Band bottom of a simple cubic array of quantum dots with space group P2₁3

A particle in the infinite continuum has H = −∇²/(4π²) + V. The cell is spanned by perpendicular vectors of length 1. With centres in fractional coordinates, V = −1 in balls of radius 0.1 centred at (0.2, 0.7, 0.8), (0.3, 0.3, 0.3), (0.7, 0.8, 0.2) and (0.8, 0.2, 0.7); V = −1 in balls of radius 0.14 centred at (0.1, 0.4, 0.6), (0.4, 0.6, 0.1), (0.6, 0.1, 0.4) and (0.9, 0.9, 0.9); and V = 0 elsewhere. Bound its least energy E₀.

Bounds are rounded outwards (lower ones down, upper ones up), and each term in a sum's upper bound is rounded up. Percentage widths come from the printed numbers.

The balls fill f = 4×(4π/3)×0.1³ ≈ 0.01675516 and 4×(4π/3)×0.14³ ≈ 0.04597616 of the cell. So ⟨V⟩ ≈ −0.0627313, its variance is σ² ≈ 0.058796, and −1 ≤ E₀ ≤ −0.06273. Wave vectors are listed in the reciprocal basis, so exp(2πi G·r) is periodic for integers G = (h, j, l), and |G|² = h² + j² + l². The ground state is periodic, and every wave but the constant has kinetic energy t = |G|² ≥ 1. Temple's bound is ⟨V⟩ − σ²/(1 − 1 − ⟨V⟩) ≥ −1.000, no better than min V. Capping all those t at 1 lowers H to 1 + V minus the projector on the constant. So E is a lower bound if 1 + V − E is positive, with harmonic mean at least 1. At E = −0.25047 that mean is 1/(0.01675516/0.25047 + 0.04597616/0.25047 + 0.93726868/1.25047) ≈ 1.000012.

The Fourier coefficients are V(G) = Σ V f F S, where F = 3(sin x − x cos x)/x³ at x = 2π|G| × radius, and S is the mean of exp(−2πi G·r) over the centres. Let w sum |V(G)|² over a set of equivalent G, so that by Parseval the w total σ². Among the first shells, it vanishes for (1, 0, 0). Off the constant, H ≥ t − 1, so by the Schur complement any E below 0 with Σ w/(t − 1 − E) ≤ ⟨V⟩ − E is a lower bound. Try E = −0.07749, with F and w calculated from unrounded values:

G | count | t | x | F | S | w | w/(t − 0.92251) ≤
(1, 1, 0) | 12 | 2 | 0.89, 1.24 | 0.923, 0.854 | 0.294i, 0.476i | 0.006463 | 0.005999
(1, 1, 1) | 8 | 3 | 1.09, 1.52 | 0.886, 0.786 | −0.030 + 0.860i, 0.530 − 0.203i | 0.003035 | 0.001461
(2, 0, 0) | 6 | 4 | 1.26, 1.76 | 0.851, 0.723 | −0.809, 0.309 | 9.57×10⁻⁶ | 0.000004
(2, 1, 0) | 12 | 5 | 1.40, 1.97 | 0.816, 0.663 | 0.559, −0.559 | 0.00106 | 0.000260
(2, 0, 1) | 12 | 5 | 1.40, 1.97 | 0.816, 0.663 | −0.182i, 0.769i | 0.005275 | 0.001294
(2, 1, 1) | 24 | 6 | 1.54, 2.15 | 0.782, 0.606 | −0.173 − 0.238i, −0.452 + 0.147i | 0.005333 | 0.001051
(2, 2, 0) | 12 | 8 | 1.78, 2.49 | 0.718, 0.503 | 0.655, 0.095 | 0.00122 | 0.000173

The remaining 0.0364, or 62% of σ², has t ≥ 9 and adds at most 0.004507. The total, 0.014749, is under ⟨V⟩ − E ≥ 0.014758, so E₀ ≥ −0.07749, which beats −0.25047.

Now keep all waves below t = Λ, and write [g] for a function's matrix in them. Schur's bound subtracts ([V²] − [V]²)/(Λ − 1 − E) from [V]. Capping the kinetic energy at Λ replaces [V] by [1/(Λ + V − E)]⁻¹ − Λ + E, since a positive g is at least [1/g]⁻¹. Either way, E is a lower bound if t plus that matrix has no eigenvalue below E.

waves | Λ | Ritz (upper) | Schur | capped | width/(⟨V⟩ − E₀) | time
1 | 1 | −0.06 | −0.28 | −0.26 | 2071% | 3 ms
19 | 3 | −0.066 | −0.095 | −0.093 | 280% | 7 ms
57 | 6 | −0.0687 | −0.0788 | −0.0783 | 99% | 10 ms
147 | 11 | −0.0708 | −0.0746 | −0.0744 | 37% | 62 ms
389 | 21 | −0.07223 | −0.07320 | −0.07318 | 9.8% | 0.7 s
1021 | 40 | −0.07239 | −0.07279 | −0.07278 | 4.0% | 9.9 s

So −0.07278 ≤ E₀ ≤ −0.07239. The table's percentages take ⟨V⟩ − E₀ as 0.0096587. From 147 waves on, the width falls about as Λ^−1.7. The Ritz state has kinetic energy 0.011, and 2.0% and 6.3% of its weight in the two sets of balls, which fill 1.7% and 4.6%.

Second-order perturbation theory has Σw/t ≈ 0.003232 + 0.001012 + 0.000002 + 0.000212 + 0.001055 + 0.000889 + 0.000153, plus at most 0.004045. Its energy, in [−0.07334, −0.06928], isn't placed on either side of E₀ by these bounds.

At other strengths:

V scaled by | ⟨V⟩ | capped, one wave | E₀ from 389 waves
−1 | 0.06273 | 0.03187 | [0.05474, 0.05537]
0.25 | −0.01568 | −0.02036 | [−0.016269, −0.016219]
1 | −0.06273 | −0.25047 | [−0.07318, −0.07223]
4 | −0.25093 | −3.08144 | [−0.531, −0.498]